18 + 2 + 4 unequal charges on the sphere S² with the Yukawa repulsion exp(−2r)/r

24 classical particles lie on the unit sphere in ℝ³: 18 of kind A with charge q = 1, 2 of kind B with charge q = 3 and 4 of kind C with charge q = 4. A pair at chord distance r has the energy qq′ times exp(−2r)/r. Enclose the lowest total energy E₀.

Bounds are rounded outwards (lower ones down, upper ones up). Unless stated otherwise, gaps come from the printed bounds.

Write exp(−2r)/r as f(t), with t = x·y = 1 − r²/2. The zonal polynomials of S² are P₁ = t, P₂ = (3t² − 1)/2, P₃ = (5t³ − 3t)/2, P₄ = (35t⁴ − 30t² + 3)/8, … By the addition theorem, Σ_ij z_i z_j P_k(t_ij) ≥ 0 for any weights z.

First take z = q. Then any h = Σ c_k P_k ≤ f with c₁, c₂, … ≥ 0 gives E₀ ≥ [1600c₀ − 100h(1)]/2, as Σq = 40 and Σq² = 100. That is the Delsarte–Yudin problem for M = 16 equal particles. If their low multipoles vanished, a particle's partners would have Σ t^j = M⟨t^j⟩ − 1, with the uniform average ⟨t^j⟩, that is −1, 4.3333, −1, 2.2, −1, 1.2857, … The best h of degree m touches f at the nodes t of their Gauss or Radau rule, with weights w, and proves 50 Σ w f. The table uses the unrounded t and w.
m | t (w) | f(t) | lower bound
1 | −1/15 (15) | 0.03688 | 27.6
2 | −1 (3.69), 5/21 (11.31) | 0.009158, 0.06860 | 40.4
3 | −0.617 (7.27), 0.450 (7.73) | 0.01525, 0.1171 | 50.8
4 | −1 (1.56), −0.374 (7.29), 0.534 (6.15) | 0.009158, 0.02190, 0.1504 | 54.93
5 | −0.823 (3.53), −0.181 (6.21), 0.575 (5.26) | 0.01150, 0.03009, 0.1718 | 56.56

A single h touches f at the same t for all pairs, whatever their charges. Instead give pairs of the kinds a and b their own h_ab = c_ab + Σ G_k[a, b] P_k ≤ f. If the matrices G_k are positive semidefinite, each multipole term T_k = ½ Σ_ij q_i q_j G_k[a_i, a_j] P_k(t_ij) is nonnegative, and E is a constant plus Σ_pairs qq′(f − h_ab) + Σ T_k. A certificate of degree 3, checked in interval arithmetic, is
h_AA = 0.0944 + 0.203 P₁ + 0.161 P₂ + 0.101 P₃
h_AB = 0.0922 + 0.176 P₁ + 0.13 P₂ + 0.066 P₃
h_AC = 0.09 + 0.165 P₁ + 0.118 P₂ + 0.055 P₃
h_BB = 0.0873 + 0.154 P₁ + 0.106 P₂ + 0.044 P₃
h_BC = 0.0846 + 0.144 P₁ + 0.096 P₂ + 0.036 P₃
h_CC = 0.0818 + 0.135 P₁ + 0.087 P₂ + 0.03 P₃
The G_k pass an exact positivity test, with determinants 7.2×10⁻⁸, 2.0×10⁻⁹, 4.0×10⁻⁹. The constant is qq′c_ab for each pair, less ½q² Σ_k G_k[a, a] for each particle:
E₀ ≥ 153 × 0.0944 + 108 × 0.0922 + 288 × 0.09 + 9 × 0.0873 + 96 × 0.0846 + 96 × 0.0818 − 9 × 0.465 − 9 × 0.304 − 32 × 0.252 = 52.0959.

Semidefinite programs give the best certificates. The middle columns are the dual optimum's nearest shell with at least 0.05 partners, as t (partners), and are uncertified.
degree | A around A | A around B | A around C | B around B | B around C | C around C | lower bound | seconds
1 | 0.007 (17) | −0.043 (18) | −0.068 (18) | −0.096 (1) | −0.121 (2) | −0.147 (3) | 27.8 | 0.07
2 | 0.34 (13.48) | 0.269 (13.97) | 0.235 (12.41) | −1 (1) | 0.157 (1.76) | 0.119 (2.48) | 41.0 | 0.1
3 | 0.576 (9.36) | 0.487 (8.14) | 0.443 (8.62) | 0.389 (1) | 0.341 (1.09) | 0.291 (1.91) | 52.2 | 0.1
5 | 0.749 (5.55) | 0.628 (4.86) | 0.564 (5.99) | 0.491 (1) | 0.421 (0.86) | 0.348 (1.65) | 60.42 | 0.2
8 | 0.797 (2.96) | 0.665 (5.73) | 0.622 (6.96) | −0.107 (1) | 0.432 (0.71) | −0.161 (2.57) | 62.450 | 0.4
13 | 0.796 (2.72) | 0.677 (5.7) | 0.63 (7.18) | 0.514 (0.66) | 0.454 (0.17) | −0.089 (2.43) | 62.582 | 0.8
22 | 0.796 (2.73) | 0.676 (5.73) | 0.63 (7.13) | 0.515 (0.59) | 0.455 (0.2) | −0.088 (2.42) | 62.583 | 1.5

The best of 800 numerical descents (point group C1) has its nearest pairs in these ranges (up to four in a row).
pairs | t (partners) | energy of all such pairs
A around A | 0.83 to 0.74 (3.11), 0.51 (0.11), 0.41 to 0.14 (3.56), 0.08 (0.11) | 17.038
A around B | 0.71 to 0.64 (5), 0.27 to 0.12 (4.5), 0.06 (0.5), −0.02 (0.5) | 10.080
A around C | 0.66 to 0.61 (6.25), 0.24 to 0.02 (4.25), −0.26 (0.25), −0.35 to −0.63 (4) | 26.566
B around B | 0.53 (1) | 1.350
B around C | 0.49 (0.25), −0.04 (0.25), −0.1 (0.25), −0.19 (0.25) | 3.492
C around C | 0.43 (0.5), −0.06 to −0.13 (2), −0.95 (0.5) | 4.185
So 62.583 ≤ E₀ ≤ 62.711. Relative to the upper bound, the gap is 9.8% with a single h of degree 5, and with matrices 56% at degree 1, 35% at 2, 17% at 3, 3.7% at 5, 0.42% at 8, 0.21% at 13 and 0.20% at 22.

From unrounded values, the last gap comes from f − h on AA pairs (18%), T₂ (15%), f − h on AC pairs (13%), f − h on AB pairs (9%) and other terms, each no larger (45% in all). In the degree-22 certificate, the top eigenvectors of G₁, G₂, …, times the charges, weight a C 2.95, 2.53, 1.99, 1.36, 0.68, −0.03, −0.76, −1.46 times as much as an A, against the charge ratio 4.